A particle in a convex octagon

The vertices are A(0, 0), B(6, 0), C(8, 1), D(7, 4), E(6, 6), F(2, 6), G(1, 4) and H(0, 1). Bound the lowest eigenvalue λ of the continuum −∇² with hard walls.

Bounds are rounded outwards (lower ones down, upper ones up), and mean energies are rounded up. Gaps and errors come from the printed bounds.

Each side has a linear function d that vanishes on it, and a point's distance from it is d/|∇d|.

side | function | length | value at (4, 3) | length/distance
AB | d₁ = y | 6 | 3 | 2
BC | d₂ = 2y + 6 − x | √5 | 8 | 5/8
CD | d₃ = 25 − 3x − y | √10 | 10 | 1
DE | d₄ = 18 − 2x − y | √5 | 7 | 5/7
EF | d₅ = 6 − y | 4 | 3 | 4/3
FG | d₆ = 2x + 2 − y | √5 | 7 | 5/7
GH | d₇ = 3x + 1 − y | √10 | 10 | 1
HA | d₈ = x | 1 | 4 | 1/4

The area is S = 38, the perimeter P = 24.033, and the last column adds up to Q = 7.6369. As d₁ + d₅ = 6, the inradius is R ≤ 6/(1 + 1) ≤ 3.000. With j = 2.4048255… the first zero of J₀, the classical inequalities for convex regions give:

name | inequality | bound
Hersch | λ ≥ (π/2R)² | 0.2741
Makai | λ ≥ (πP/4S)² | 0.2467
Faber–Krahn | λ ≥ πj²/S | 0.4781
Pólya–Szegő | λ ≤ j²Q/2S | 0.5812
Pólya | λ ≤ (πP/2S)² | 0.9870

Next, |∇ψ|² = (∂yψ)² + (∂xψ)². The longest chords in these directions are 6×(0, 1) (between F and (2, 0)) and 8×(1, 0) (between H and C). On a chord t×v, the squared derivative along v costs at least π²/t², so λ ≥ π²(1/36 + 1/64) ≥ 0.4283.

Barta's bound is the infimum of −∇²φ/φ for a positive φ. With φ = d₁^0.9 d₂^0.1 d₃^0.9 d₅^0.7 d₆^0.1 d₇^0.8 d₈^0.2 that ratio is

0.09/d₁² + 0.45/d₂² + 0.9/d₃² + 0.21/d₅² + 0.45/d₆² + 1.6/d₇² + 0.16/d₈² − 0.36/(d₁d₂) + 1.62/(d₁d₃) + 1.26/(d₁d₅) + 0.18/(d₁d₆) + 1.44/(d₁d₇) − 0.18/(d₂d₃) + 0.28/(d₂d₅) + 0.08/(d₂d₆) + 0.8/(d₂d₇) + 0.04/(d₂d₈) − 1.26/(d₃d₅) + 0.9/(d₃d₆) + 11.52/(d₃d₇) + 1.08/(d₃d₈) − 0.14/(d₅d₆) − 1.12/(d₅d₇) − 1.12/(d₆d₇) − 0.08/(d₆d₈) − 0.96/(d₇d₈).

Exact Bernstein coefficients on 22 triangles show it to be at least 0.362. At (3.7, 3.4), where d = (3.4, 9.1, 10.5, 7.2, 2.6, 6, 8.7, 3.7), it is 0.3629. This bound is below Faber–Krahn's.

Crouzeix–Raviart elements prove λ₂ ≥ 1.19, so Temple's bound is mean − variance/(1.19 − mean). The trial states are d₁d₂d₃d₄d₅d₆d₇d₈ times a polynomial. The mean energy and variance below belong to the polynomial that is best for Temple, and Rayleigh's upper bound has its own.

degree | terms | mean | variance | Temple | Rayleigh | gap/Rayleigh | time
0 | 1 | 0.6194 | 0.28037 | 0.1280 | 0.6194 | 79% | 8 ms
1 | 3 | 0.6145 | 0.255 | 0.1714 | 0.5996 | 71% | 8 ms
2 | 6 | 0.5960 | 0.2394 | 0.1929 | 0.5582 | 65% | 10 ms
4 | 15 | 0.5952 | 0.2153 | 0.2332 | 0.5369 | 57% | 20 ms
6 | 28 | 0.5907 | 0.2033 | 0.2514 | 0.5282 | 52% | 30 ms
8 | 45 | 0.5869 | 0.1927 | 0.2673 | 0.5241 | 49% | 50 ms

Lehmann–Goerisch with 1071 quintic finite-element functions gives 0.5197642 ≤ λ ≤ 0.5197644. Measured from the latter, Temple's error at degree 8 is about 58 times Rayleigh's. At G, with 171.9°, ψ grows as r^1.05, but these polynomials as r².